A lower bound from overlapping impurity models for a 12-site piece of the triangular lattice in the Hubbard model

The sites, with one orbital each, lie on a triangular grid:

     1   2
   3       4   5   6
 7   8   9      10
          11  12

The 15 nearest-neighbour bonds are 1–2, 4–5–6, 7–8–9, 11–12, 1–3, 2–4, 3–7, 3–8, 4–9, 5–10, 6–10, 9–11 and 10–12. The Hamiltonian is H = −t Σ hᵢⱼ + U Σ nᵢ↑nᵢ↓, where hᵢⱼ = Σσ (c†ᵢσ cⱼσ + h.c.) hops along a bond. Here t = 1 and U = 2, so energies are in units of t.

We bound E₀, the lowest energy of this finite lattice model with 12 electrons, by writing H as small impurity models plus free electrons.

Bounds are rounded outwards (lower ones down, upper ones up). Gaps and their percentages come from the printed numbers.

The one-electron levels are −2.603, −2.266, −1.414 (twice), −0.870, 0.284, 0.673, 0.784, 1.414 (twice), 1.689 and 2.309, so 12 free electrons close a shell below a gap of 0.389. The best determinant found, which breaks spin symmetry with |n↑ − n↓| up to 0.49, gives −10.493 and a Lanczos vector of spin 0 over 853,776 determinants gives E₀ ≤ −11.196. The difference, 0.703, serves as the correlation energy.

Let P be the spin-summed density matrix of free electrons at a temperature τ. For τ = 0.5, the best of seven tried for single sites, the chemical potential is 0.20 and the occupations, each rounded from its full value, are 1.99 (×2), 1.92 (×2), 1.79, 0.91, 0.56, 0.47, 0.16 (×2), 0.10 and 0.03. In P, site i is tied to just one other orbital, its bath fᵢ ∝ Σ Pᵢⱼcⱼ over j ≠ i. Since 2n↑n↓ = (n − 1)² + (n − 1), we take from H, for each site, the two-orbital piece (nᵢ − 1)² − vΣσ(c†ᵢσfᵢσ + h.c.) + a(nᵢ − 1) + b(Σσ f†ᵢσfᵢσ − 1), with fᵢ normalized. What remains has no interaction, and the lowest energies of all the parts add up to a lower bound, although the fᵢ overlap. A piece's lowest energy is taken over all electron numbers. Below, fᵢ is row i of 100P, rounded and without its smallest entries, for the first of the equivalent sites; v, a and b are tuned; and the slack is the piece's mean in the symmetry-averaged trial state less its bound.

sites | fᵢ ∝ | v | a | b | energy ≥ | slack
1, 12 | 58c₂ + 52c₃ − 12c₉ − 8c₇ − 8c₈ − 7c₅ + 3c₁₁ + 3c₁₂ | 0.4 | −0.44 | −0.29 | −0.4487 | 0.076
2, 11 | 58c₁ + 51c₄ − 12c₈ − 7c₆ − 6c₇ − 5c₁₁ − 4c₁₀ + 3c₁₂ | 0.44 | −0.43 | −0.29 | −0.5155 | 0.086
3, 10 | 52c₁ + 50c₇ + 44c₈ − 12c₄ − 6c₉ − 4c₁₁ | 0.53 | −0.24 | −0.48 | −0.6820 | 0.088
4, 9 | 51c₂ + 46c₅ + 46c₉ − 12c₃ − 12c₁₂ − 6c₆ − 6c₁₀ − 3c₇ | 0.53 | −0.53 | −0.42 | −0.6741 | 0.073
5, 8 | 51c₆ + 46c₄ + 44c₁₀ − 12c₁₁ − 8c₁₂ − 7c₁ − 3c₈ | 0.5 | −0.24 | −0.44 | −0.6249 | 0.095
6, 7 | 51c₅ + 50c₁₀ − 8c₁₂ − 7c₂ − 6c₄ − 6c₁₁ − 3c₉ | 0.45 | −0.28 | −0.36 | −0.5307 | 0.094

The 12 pieces add up to at least −6.9518. H's one-body matrix less theirs has eigenvalues e = −0.491, 0.018, 0.394, 0.545, 0.604, 0.607, 0.611, 0.668, 1.161, 1.182, 1.473 and 2.108, and the remainder is Σ e(n − 1) over those orbitals. With 12 electrons Σ e(n − 1) is at least −5.527, so E₀ ≥ −5.527 − 6.9518 = −12.4788. The 12 pieces' slacks add up to 1.024, which is 80% of the 1.2828 between this and the upper bound. The pieces take so much hopping that the gap at the Fermi level shrinks from 0.389 to almost nothing in the remainder.

With P unrounded, τ sets how far the baths reach. A piece can also be a bond with its baths (orthogonalized to it and each other), any one-body terms and tuned shares of U. Each bound is found and verified in about 0.09 s for sites and 0.7 s for bonds, and gaps are shares of the correlation energy.

τ | neighbours' share of Σ Pᵢⱼ², i ≠ j | E₀ ≥ from 12 sites | gap | E₀ ≥ from 15 bonds | gap
0.1 | 85% | −12.941 | 248% | −11.665 | 67%
0.2 | 91% | −12.665 | 209% | −11.792 | 85%
0.3 | 93% | −12.470 | 181% | −11.831 | 90%
0.5 | 96% | −12.440 | 177% | −11.832 | 90%
0.7 | 98% | −12.447 | 178% | −11.815 | 88%
1 | 99% | −12.483 | 183% | −11.827 | 90%
2 | 99.9% | −12.628 | 204% | −11.891 | 99%

At τ = 0.1, the 20 connected triples with their baths (up to six orbitals, 42 s) give E₀ ≥ −11.382, a gap of 26%. Without baths, the bounds and gaps are −16.188 (710%) for sites, −15.077 (552%) for bonds, −13.020 (259%) for triples and −12.116 (131%) for connected sets of four. At best, −11.382 ≤ E₀ ≤ −11.196. At other U, the best of those temperatures give:

U | best determinant | E₀ ≤ | τ | E₀ ≥ from sites | gap | τ | E₀ ≥ from bonds | gap
0.5 | −15.0278 | −15.0730 | 0.1 | −15.2705 | 437% | 0.1 | −15.1401 | 148%
1 | −13.495 | −13.678 | 0.3 | −14.241 | 308% | 0.1 | −13.843 | 90%
4 | −6.137 | −7.585 | 1 | −9.841 | 156% | 1 | −8.552 | 67%
8 | −3.202 | −4.255 | 2 | −6.612 | 224% | 2 | −5.022 | 73%